Temple and Schur bounds for Cu₅ as a 5-site fragment of the triangular lattice

All 5 sites are Cu²⁺ (s = 1/2). H = Σ J Sᵢ·Sⱼ over 6 bonds (model values, cm⁻¹):
J = 12 on 3–5
J = 10 on 1–2, 1–3, 2–3, 2–4, 3–4
Bound E(S), the lowest energy of total spin S, and find the ground state's spin.

Bounds are rounded outwards (lower ones down, upper ones up), and the terms of Schur's sum are rounded up. Errors and differences come from the printed numbers.

With S(…) summing spins, H is H₀ = 10 S(1,4)·S₂ + 10 S(1,2,4,5)·S₃ plus V = 2 S₃·S₅. If S(1,4), S(1,2,4) and S(1,2,4,5) have spins a, b and c, H₀ has Kambe's levels ε = −5 a(a+1) + 5 b(b+1) − 5 c(c+1) + 5 S(S+1) − 7.5. Also 2 S₃·S₅ ≥ −2×(1/2)×(1/2 + 1) = −1.5.

By Weyl, a sector's nth level is at least its nth ε − 1.5; ρ is this bound for n = 2. Its first Kambe state has ⟨H⟩ = η ≥ E, where each bond of V adds J × projection factors × the dot product of the groups it joins. V's squared elements w to other states follow from 6j symbols, and only nonzero ones are listed. Temple gives E ≥ η − Σw/(ρ − η) if η < ρ. The Schur complement gives E ≥ L if L < ρ and Σ w/(ε − 1.5 − L) ≤ η − L.

S = 1/2, 5 multiplets: (a, b, c) = (1, 1/2, 1) at ε = −20, (1, 1/2, 0) at −10, (0, 1/2, 1) at −10, (1, 3/2, 1) at −5, …
  η = −20 + 2×(1/2)×(−1) = −21, and ρ = −11.5.
  To (1, 1/2, 0) at −10: w = 2²×3/16 = 0.75
  Temple: E ≥ −21 − 0.75/9.5 ≥ −21.0790.
  Schur: L = −21.0784 works, as 0.75/9.5784 ≤ 0.07831 ≤ 0.0784.

S = 3/2, 4 multiplets: (a, b, c) = (1, 3/2, 2) at ε = −10, (1, 1/2, 1) at −5, (0, 1/2, 1) at 5, (1, 3/2, 1) at 10.
  η = −10 + 2×(1/4)×(−3/2) = −10.75, and ρ = −6.5.
  To (1, 3/2, 1) at 10: w = 2²×15/64 = 0.9375
  Temple: E ≥ −10.75 − 0.9375/4.25 ≥ −10.9706.
  Schur: L = −10.7986 works, as 0.9375/19.2986 ≤ 0.04858 ≤ 0.0486.

Diagonalization certifies −21.067765 ≤ E(1/2) ≤ −21.067764. Errors from that upper end, relative to η − E ≈ −21 + 21.067764 = 0.067764, with Schur and Ritz keeping the lowest Kambe states exactly:
  Weyl: ≥ −21.5 (638%)
  Temple: ≥ −21.0790 (17%)
  1 state: ≥ −21.0784 (16%), ≤ −21 (100%)
  3 states: ≥ −21.067765 (<0.01%), ≤ −21.067764 (<0.01%)
Second-order perturbation theory, −21 − 0.75/10 ≈ −21.0750, is too low by 11% of η − E.

For other spins Weyl gives E(5/2) ≥ 13.5 from (1, 3/2, 2). So S = 1/2 is lowest, by between −10.7986 + 21.067764 = 10.269164 and −10.75 + 21.067765 = 10.317765 cm⁻¹.